Building Bazley's bound for ¹A₁′, ³E₁′ and ¹E₂′ in H₇⁵⁺ (regular heptagon, R = 3 bohr)

Two electrons move in the continuum around fixed nuclei: H(1), H(2), H(3), H(4), H(5), H(6) and H(7) go round a regular heptagon of side R, where R = 3. In atomic units Ĥ = h₁ + h₂ + 1/r₁₂, with h = −∇²/2 − 1/r_H(1) − 1/r_H(2) − 1/r_H(3) − 1/r_H(4) − 1/r_H(5) − 1/r_H(6) − 1/r_H(7). Energies omit the nuclear repulsion, 7·1/3 + 7·1/5.406 + 7·1/6.741 ≈ 4.667. The point group is D7h, with H(1) at (3.46, 0, 0) and the others placed by symmetry. In each of the sectors ¹A₁′ (totally symmetric), ³E₁′ (transforming like x) and ¹E₂′ (transforming like x² − y²), the levels are E₀ ≤ E₁ ≤ …, with each multiplet counted once. Which configurations carry the lower bound on E₀?

Bounds are rounded outwards (lower ones down, upper ones up), and M's diagonal is rounded up with a margin. Gaps and percentages come from the printed numbers.

The states of h below −1.08 are counted by the eigenvalues above 1 of its Birman–Schwinger kernel. Expanding that in 1995 Sturmians, with a bound on the rest, shows that eigenvalue number 19 is at most 0.999, so there are only 18: 3×a₁′ + 2×e₁′ + e₂′ + 2×e₃′ + a₂″ + e₁″ + e₂″. Gaussian orbitals |i⟩ approximate those, and e₁′ + e₁″ + e₃′ more allow for correlation. Bounds on their residuals prove h ≥ Σ eᵢ|i⟩⟨i| − 1.08(1 − P), where P projects on all 24. These are the main ones used below, with their radius about the centre of charge and their e:

orbital | √⟨r²⟩ | e
1a₁′ | 3.20 | −2.0174
1e₁′ | 3.42 | −1.9345
1e₂′ | 3.61 | −1.7785
1e₃′ | 3.77 | −1.6022
2a₁′ | 2.9 | −1.5151
1a₂″ | 3.3 | −1.4336
1e₁″ | 3.9 | −1.2879
2e₁′ | 3.9 | −1.2340
3a₁′ | 4.4 | −1.1665

Without repulsion a configuration has its bare energy, the sum of its e. A state with an electron outside P is only known to lie above −2.0174 − 1.08 = −3.0974, a ceiling on every bound from these orbitals. Bazley's projection restores part of the repulsion: by Cauchy–Schwarz, 1/r₁₂ is at least the operator that is (Q r₁₂ Q)⁻¹ on a set Q of configurations and 0 elsewhere, so that replacement lowers every level. A bound is set either by an eigenvalue of the matrix inside Q or by something left outside. Q starts from the lowest configuration. Each later step adds the lowest one outside if that holds the bound down, and otherwise the one that gains most at that step. The first few give a certificate: with their bare energies D on a diagonal and a rounded matrix M ≥ Q r₁₂ Q, completing squares in D + M⁻¹ − x leaves as many negative ones as there are eigenvalues below x. That is done with the exact M⁻¹ and shown rounded, without terms under 0.0005, and rounding M and x can leave it a little below the table's row for the same configurations. The conclusions use each table's last row, and not these short certificates.

¹A₁′ has 3·4/2 (a₁′⊗a₁′) + 3·4/2 (e₁′⊗e₁′) + 1·2/2 (e₂′⊗e₂′) + 3·4/2 (e₃′⊗e₃′) + 1·2/2 (a₂″⊗a₂″) + 2·3/2 (e₁″⊗e₁″) + 1·2/2 (e₂″⊗e₂″) = 24 configurations. From above, 64 correlated Gaussians give −3.7878, which leaves 0.2470 to recover from bare (1a₁′)².

added to Q | its bare energy | bound set by | E₀ ≥ | recovered
(1a₁′)² | −2.0174 − 2.0174 = −4.0348 | (1e₁′)² | −3.8690 | 67.1%
(1e₁′)² | −1.9345 − 1.9345 = −3.8690 | Q's matrix | −3.8059 | 92.7%
1a₁′ 2a₁′ | −2.0174 − 1.5151 = −3.5325 | Q's matrix | −3.8026 | 94.0%
1a₁′ 3a₁′ | −2.0174 − 1.1665 = −3.1839 | Q's matrix | −3.8017 | 94.4%
(2a₁′)² | −1.5151 − 1.5151 = −3.0302 | Q's matrix | −3.8015 | 94.5%
(1a₂″)² | −1.4336 − 1.4336 = −2.8672 | Q's matrix | −3.8012 | 94.6%
2a₁′ 3a₁′ | −1.5151 − 1.1665 = −2.6816 | Q's matrix | −3.8012 | 94.6%
all 24 |  | Q's matrix | −3.8010 | 94.7%

For the first three, with x = −3.804:

rows of M | rows of M⁻¹, to four decimals | diagonal of D + M⁻¹ − x
4.17  −1.53  0.66 | 0.2793  0.0952  −0.0290 | 0.0485
−1.53  4.26  −0.75 | 0.0952  0.2754  0.0370 | 0.2104
0.66  −0.75  3.89 | −0.0290  0.0370  0.2691 | 0.5406

The quadratic form is about 0.541(v₃ − 0.054v₁ + 0.068v₂)² + 0.208(v₂ + 0.467v₁)² + 0.0015v₁². Outside Q nothing is below (1e₂′)² at −3.5570, so E₀ ≥ −3.804, against the table's −3.8026.

³E₁′ has 3·3 (a₁′⊗e₁′) + 3·1 (e₁′⊗e₂′) + 1·3 (e₂′⊗e₃′) + 3·2/2 (e₃′⊗e₃′) + 1·2 (a₂″⊗e₁″) + 2·1 (e₁″⊗e₂″) = 22 configurations. From above, 64 correlated Gaussians give −3.7469, which leaves 0.2050 to recover from bare 1a₁′ 1e₁′.

added to Q | its bare energy | bound set by | E₀ ≥ | recovered
1a₁′ 1e₁′ | −2.0174 − 1.9345 = −3.9519 | Q's matrix | −3.7664 | 90.5%
1e₁′ 2a₁′ | −1.9345 − 1.5151 = −3.4496 | Q's matrix | −3.7634 | 92.0%
1e₁′ 1e₂′ | −1.9345 − 1.7785 = −3.7130 | Q's matrix | −3.7621 | 92.6%
1a₁′ 2e₁′ | −2.0174 − 1.2340 = −3.2514 | Q's matrix | −3.7609 | 93.2%
1e₁′ 3a₁′ | −1.9345 − 1.1665 = −3.1010 | Q's matrix | −3.7607 | 93.3%
2a₁′ 2e₁′ | −1.5151 − 1.2340 = −2.7491 | Q's matrix | −3.7605 | 93.4%
1a₂″ 1e₁″ | −1.4336 − 1.2879 = −2.7215 | Q's matrix | −3.7604 | 93.4%
all 22 |  | Q's matrix | −3.7601 | 93.6%

For the first three, with x = −3.763:

rows of M | rows of M⁻¹, to four decimals | diagonal of D + M⁻¹ − x
5.40  −0.80  −0.97 | 0.1971  0.0335  0.0389 | 0.0082
−0.80  4.34  0.32 | 0.0335  0.2373  −0.0094 | 0.5507
−0.97  0.32  4.64 | 0.0389  −0.0094  0.2243 | 0.2743

The quadratic form is about 0.551(v₂ + 0.061v₁ − 0.017v₃)² + 0.274(v₃ + 0.144v₁)² + 0.0005v₁². Outside Q nothing is below 1e₂′ 1e₃′ at −3.3807, so E₀ ≥ −3.763, against the table's −3.7621.

¹E₂′ has 3·1 (a₁′⊗e₂′) + 3·4/2 (e₁′⊗e₁′) + 3·3 (e₁′⊗e₃′) + 1·3 (e₂′⊗e₃′) + 1·1 (a₂″⊗e₂″) + 2·3/2 (e₁″⊗e₁″) = 25 configurations. From above, 64 correlated Gaussians give −3.6543, which leaves 0.2147 to recover from bare (1e₁′)².

added to Q | its bare energy | bound set by | E₀ ≥ | recovered
(1e₁′)² | −1.9345 − 1.9345 = −3.8690 | 1a₁′ 1e₂′ | −3.7959 | 34.0%
1a₁′ 1e₂′ | −2.0174 − 1.7785 = −3.7959 | Q's matrix | −3.6733 | 91.2%
1e₁′ 2e₁′ | −1.9345 − 1.2340 = −3.1685 | Q's matrix | −3.6707 | 92.4%
1e₂′ 2a₁′ | −1.7785 − 1.5151 = −3.2936 | Q's matrix | −3.6693 | 93.0%
1e₁′ 1e₃′ | −1.9345 − 1.6022 = −3.5367 | Q's matrix | −3.6691 | 93.1%
(2e₁′)² | −1.2340 − 1.2340 = −2.4680 | Q's matrix | −3.6690 | 93.2%
(1e₁″)² | −1.2879 − 1.2879 = −2.5758 | Q's matrix | −3.6689 | 93.2%
all 25 |  | Q's matrix | −3.6688 | 93.2%

For the first three, with x = −3.672:

rows of M | rows of M⁻¹, to four decimals | diagonal of D + M⁻¹ − x
4.45  −1.62  −0.66 | 0.2646  0.0975  0.0295 | 0.0676
−1.62  4.28  0.38 | 0.0975  0.2713  −0.0083 | 0.1474
−0.66  0.38  4.66 | 0.0295  −0.0083  0.2195 | 0.7230

The quadratic form is about 0.723(v₃ + 0.041v₁ − 0.011v₂)² + 0.147(v₂ + 0.664v₁)² + 0.0014v₁². Outside Q nothing is below 1e₁′ 1e₃′ at −3.5367, so E₀ ≥ −3.672, against the table's −3.6707. Ignoring everything outside Q, (1e₁′)² alone, with its own ⟨r₁₂⟩, would give the false −3.8690 + 1/4.437 ≈ −3.644. Using only M's diagonal would give −3.644, which is 0.0103 above the upper bound.

Taking out of the full Q every configuration with an orbital of one symmetry lowers the bounds by:

orbitals | ¹A₁′ | ³E₁′ | ¹E₂′
a₁′ | 0.2338 (to bare (1a₁′)²) | 0.1918 (to bare 1a₁′ 1e₁′) | 0.1271 (to bare 1a₁′ 1e₂′)
e₁′ | 0.0680 (to bare (1e₁′)²) | 0.1918 (to bare 1a₁′ 1e₁′) | 0.2002 (to bare (1e₁′)²)
e₂′ | under 0.0001 | 0.0014 | 0.1271 (to bare 1a₁′ 1e₂′)
a₂″ | 0.0003 | 0.0002 | under 0.0001
e₃′ | under 0.0001 | 0.0002 | 0.0002
e₁″ | under 0.0001 | 0.0002 | 0.0001
e₂″ | under 0.0001 | 0.0001 | under 0.0001

The full bounds took 50 s. In the vector that attains each (uncertified), the slack comes from the projected repulsion and from replacing h by e. Those two parts reach from the unrounded bound up to that vector's own true energy, and so need not add up to the gap to the Gaussians' upper bound. That gap is also given relative to the ionization energy (the ion's ground energy, from a separate trial function, less this level's upper bound: −2.012 + 3.787 = 1.775 for ¹A₁′, −2.012 + 3.746 = 1.734 for ³E₁′, −2.012 + 3.654 = 1.642 for ¹E₂′).

sector | leading weights | true − projected repulsion | ⟨h₁ + h₂⟩ − bare | gap
¹A₁′ | (1a₁′)² 0.804, (1e₁′)² 0.188, 1a₁′ 2a₁′ 0.0064 | 0.2005 − 0.1988 = 0.0017 | 0.0119 | 0.0132 (0.74%)
³E₁′ | 1a₁′ 1e₁′ 0.973, 1e₁′ 1e₂′ 0.021, 1e₁′ 2a₁′ 0.0038 | 0.1848 − 0.1839 = 0.0009 | 0.0125 | 0.0132 (0.76%)
¹E₂′ | (1e₁′)² 0.689, 1a₁′ 1e₂′ 0.306, 1e₂′ 2a₁′ 0.0015 | 0.1768 − 0.1757 = 0.0011 | 0.0136 | 0.0145 (0.88%)